Weighted cluster bounds for the Hubbard model with exchange on the chain of linked pentagons at n = 8/5

Spin-½ electrons move on an infinite one-dimensional lattice with sites A, B, C, D and E in each cell. Each cell's bonds, with the far end's cell offset in brackets, are of four types:
  α (in pentagons): A–B, C–D
  β (in pentagons): A–E, D–E
  γ (in pentagons): B–C
  δ (links): D–A(1)
Coordination numbers are 3 for A and D, and 2 for B, C and E.

  H = Σ_bonds [−t T_ij + J S_i·S_j] + Σ_sites U d_i,

with T_ij = Σ_σ (c†_iσ c_jσ + h.c.), n_i = n_i↑ + n_i↓, d_i = n_i↑ n_i↓ and S_i the spin at i. Here t = 1, J = −1 and U = 4. There are n = 8/5 electrons per site, or 8 per cell, and e is the ground-state energy per site. How well do clusters of 2 to 7 sites bound e from below?

Bounds are rounded outwards (lower ones down, upper ones up), and levels are rounded down unless marked “about”. Unless stated otherwise, gaps and percentages come from the printed numbers.

Single bonds. Sharing each site's terms equally among its bonds writes H − μ Σ n_i, with μ = 6, as a sum of two-site operators h.
  α, 2 per cell (1 = A, 2 = B): h = −T_12 − S_1·S_2 + (4/3) d_1 + 2 d_2 − 2 n_1 − 3 n_2. With N = 0 to 4 electrons the lowest levels are 0, −2.5 − 0.5√5 ≥ −3.6181, −5.9122, −35/6 − (1/6)√37 ≥ −6.8472 and −20/3.
  β, 2 per cell (1 = A, 2 = E): the same h as α.
  γ, 1 per cell (1 = B, 2 = C): h = −T_12 − S_1·S_2 + 2(d_1 + d_2) − 3(n_1 + n_2). The levels are 0, −4, −4.625 − 0.125√281 ≥ −6.7204, −8 and −8.
  δ, 1 per cell (1 = D, 2 = A): h = −T_12 − S_1·S_2 + (4/3)(d_1 + d_2) − 2(n_1 + n_2). The levels are 0, −3, −71/24 − (1/24)√2353 ≥ −4.9795, −17/3 and −16/3.
A cell has ⟨Σ n_i⟩ = 8, so e ≥ [2 × (−6.8472) + 2 × (−6.8472) − 8 − 5.6667 + 6 × 8]/5 = 1.3889.

Upper bounds come from trial states. Uncorrelated sites, filled at random so as to minimize just the on-site terms, have energy 2.4. A Hartree–Fock state (local spins up to 0.22, a net spin of 0.20 per site) gives e ≤ 1.6923. Matrix-product states of bond dimension 16, 40 and 100 give e ≤ 1.6854, 1.6845 and 1.6844. A gap is the distance from a lower bound to 1.6844, relative to the energy 2.4 − 1.6844 = 0.7156 gained over the uncorrelated sites.

Anderson's clusters. Averaging a ground state over the lattice's symmetries keeps its energy and gives equivalent terms equal means. The equivalent sites are A ~ D and B ~ C. So if a cluster operator h has the same total coefficient, for each type of term, as one cell of H − μ Σ n_i, then 5e − 8μ = ⟨h⟩, which is at least the lowest level λ of h over all sectors of particle number and Sᶻ. Each bound has its own best μ, and a cluster's means refer to a mixture of the lowest states of h with the right density. Several clusters (I, II, …) may share h, and then their λ add. In equal sharing, each of them counts once for every symmetric copy that it has per cell. The table gives the lower bound on e when each total is shared equally, and when the shares are optimized. Sites are named by position, so B1 is site B of cell 1.
row | sites | shape | bonds | largest sector | equal weights | optimized | gap | seconds
(a) | A0 B0 E0; A0 B0 C0; C0 D0 A1 | path; path; path | 1α 1β; 1α 1γ; 1α 1δ | 9 | 1.4480 | 1.5197 | 23% | 0.2
(b) | A0 B0 C0; D0 E0 A1; A0 D0 E0 | path; path; path | 1α 1γ; 1β 1δ; 2β | 9 | 1.4681 | 1.5299 | 22% | 0.2
(c) | C0 D0 E0 A1; A0 B0 C0 E0; A0 B0 D0 E0 | star; path; path | 1α 1β 1δ; 1α 1β 1γ; 1α 2β | 36 | 1.5163 | 1.5865 | 14% | 0.5
(d) | C0 D0 E0 A1; A0 B0 C0 D0; A0 B0 D0 E0 | star; path; path | 1α 1β 1δ; 2α 1γ; 1α 2β | 36 | 1.4845 | 1.5885 | 13% | 0.3
(e) | B0 C0 D0 E0 A1; A0 B0 C0 D0 E0 | tree; 5-ring | 1α 1β 1γ 1δ; 2α 2β 1γ | 100 | 1.5565 | 1.6447 | 5.5% | 0.5
(f) | A0 B0 C0 D0 E0 A1 | 5-ring, one dangling site | 2α 2β 1γ 1δ | 400 | 1.6277 | 1.6650 | 2.7% | 0.6
(g) | A0 B0 C0 D0 E0 A1 B1 | 5-ring, two dangling sites | 3α 2β 1γ 1δ | 1225 | 1.6201 | 1.6671 | 2.4% | 2
(h) | D0 A1 B1 C1 D1 E1 A2 | 5-ring, two dangling sites | 2α 2β 1γ 2δ | 1225 | 1.6217 | 1.6698 | 2.0% | 0.8
With equal weights (g) and (h) each lose to some smaller cluster. Optimized, (e) with 5 sites beats every equal-weight row.

Number the sites as listed, from 1. Row (b) has bonds α 12, γ 23 in I, β 12, δ 13 in II and β 13 23 in III. Its optimized weights, at μ = 4.95, round to
  h on I = −2 T_12 − T_23 − 2 S_1·S_2 − S_2·S_3 + 1.17 d_1 + 5.15 d_2 + 2.85 d_3 − 2 n_1 − 7 n_2 − 2.9 n_3.
  h on II = −1.06 T_12 − T_13 − 1.06 S_1·S_2 − S_1·S_3 + 3.55 d_1 + 1.93 d_3 + 2.1 d_2 − 4.28 n_1 − 2.07 n_3 − 2.49 n_2.
  h on III = −0.94(T_13 + T_23)/2 − 0.94(S_1·S_3 + S_2·S_3)/2 + 1.35(d_1 + d_2)/2 + 1.9 d_3 − 1.55(n_1 + n_2)/2 − 2.46 n_3.
With 0, 1, 2, … electrons the lowest levels are about 0.00, −7.88, −12.19, −14.67, −15.729, −15.727, −14.63 on I; 0.00, −5.05, −8.15, −10.02, −11.074, −11.081, −10.10 on II; 0.00, −2.69, −4.05, −4.73, −5.143, −5.143, −4.77 on III. The proved minima give e ≥ [−15.7289 − 11.0813 − 5.1434 + 4.95 × 8]/5 ≥ 1.5292. A separate certificate, not shown, has less rounded coefficients, and its own minima over all particle numbers give 1.5299.

Row (f) has bonds α 12 34, β 15 45, γ 23, δ 46. Its optimized weights, at μ = 5.09, round to
  h = −0.28 T_12 − 1.72 T_34 − 0.57 T_15 − 1.43 T_45 − T_23 − T_46 + 0.48 S_1·S_2 − 2.48 S_3·S_4 − 0.17 S_1·S_5 − 1.83 S_4·S_5 − S_2·S_3 − S_4·S_6 + 0.43 d_1 + 5.32 d_4 + 2.25 d_6 − 0.12 d_2 + 8.12 d_3 + 4 d_5 − 0.9 n_1 − 6.89 n_4 − 2.39 n_6 − 0.69 n_2 − 9.49 n_3 − 5.09 n_5.
The levels are about 0.00, −10.53, −18.03, −22.97, −26.47, −28.61, −30.35, −31.52, −32.30, −32.394, −32.397, −32.22, −30.90. The proved minimum gives e ≥ [−32.3969 + 5.09 × 8]/5 ≥ 1.6646. A separate certificate with less rounded coefficients gives 1.6650.

Row (h) has bonds α 23 45, β 26 56, γ 34, δ 12 57. In its certificate, at μ = 5.1, h is the sum over rows of the coefficient times the average of the operators.
operators | equal share | mean at equal shares (uncertified) | optimized coefficient, rounded
d_i on A and D, total 8:
  d_1, d_7 | 1/2 | 0.81 | 1.93
  d_2, d_5 | 1/2 | 0.43 | 6.07
n_i on A and D, total −10.2:
  n_1, n_7 | 1/2 | 1.81 | −2.15
  n_2, n_5 | 1/2 | 1.38 | −8.05
The terms that leave no choice add −2(T_23 + T_45)/2 − 2(T_26 + T_56)/2 − T_34 − (T_12 + T_57)/2 + 8(d_3 + d_4)/2 + 4 d_6 − 2(S_2·S_3 + S_4·S_5)/2 − 2(S_2·S_6 + S_5·S_6)/2 − S_3·S_4 − (S_1·S_2 + S_5·S_7)/2 − 10.2(n_3 + n_4)/2 − 5.1 n_6.
The levels are about 0.00, −6.77, −12.87, −17.81, −22.03, −25.18, −28.00, −29.54, −30.77, −31.66, −32.35, −32.451, −32.451, −31.74, −31.00. The proved minimum gives e ≥ [−32.4511 + 5.1 × 8]/5 ≥ 1.6697. A separate certificate with less rounded coefficients gives 1.6698. Equal weights let ⟨n_1⟩ exceed ⟨n_2⟩ by 0.43, and the optimum brings both to about 1.56.

Reweighting (h) gains 0.0481, or 77% of its gap at equal weights. By the unrounded bounds of separate runs, reweighting only n_i gives 94% of that gain and only d_i gives 87%.

The gap 0.0146 of (h) splits among the terms of H by the difference of their uncertified means:
term | coefficient per site | mean in the bound | in the best trial state | part of the gap
T_ij on α bonds | −0.4 | 0.63174 | 0.64092 | −0.0037
T_ij on β bonds | −0.4 | 0.63116 | 0.61618 | 0.0060
T_ij on γ bonds | −0.2 | 0.61798 | 0.61135 | 0.0013
T_ij on δ bonds | −0.2 | 0.71584 | 0.61402 | 0.0204
d_i on A and D | 1.6 | 0.56908 | 0.56760 | −0.0024
d_i on B and C | 1.6 | 0.61425 | 0.62347 | 0.0148
d_i on E | 0.8 | 0.66567 | 0.64500 | −0.0165
S_i·S_j on α bonds | −0.4 | 0.00149 | −0.00074 | 0.0009
S_i·S_j on β bonds | −0.4 | −0.01501 | −0.00052 | −0.0058
S_i·S_j on γ bonds | −0.2 | 0.01400 | 0.01026 | 0.0007
S_i·S_j on δ bonds | −0.2 | −0.06639 | −0.06065 | −0.0011

Result: 1.6698 ≤ e ≤ 1.6844, a gap of 2.0%. The lower bound comes from the separate certificate for row (h). The best mean-field energy found, 1.6923, is too high by 0.0079 to 0.0225.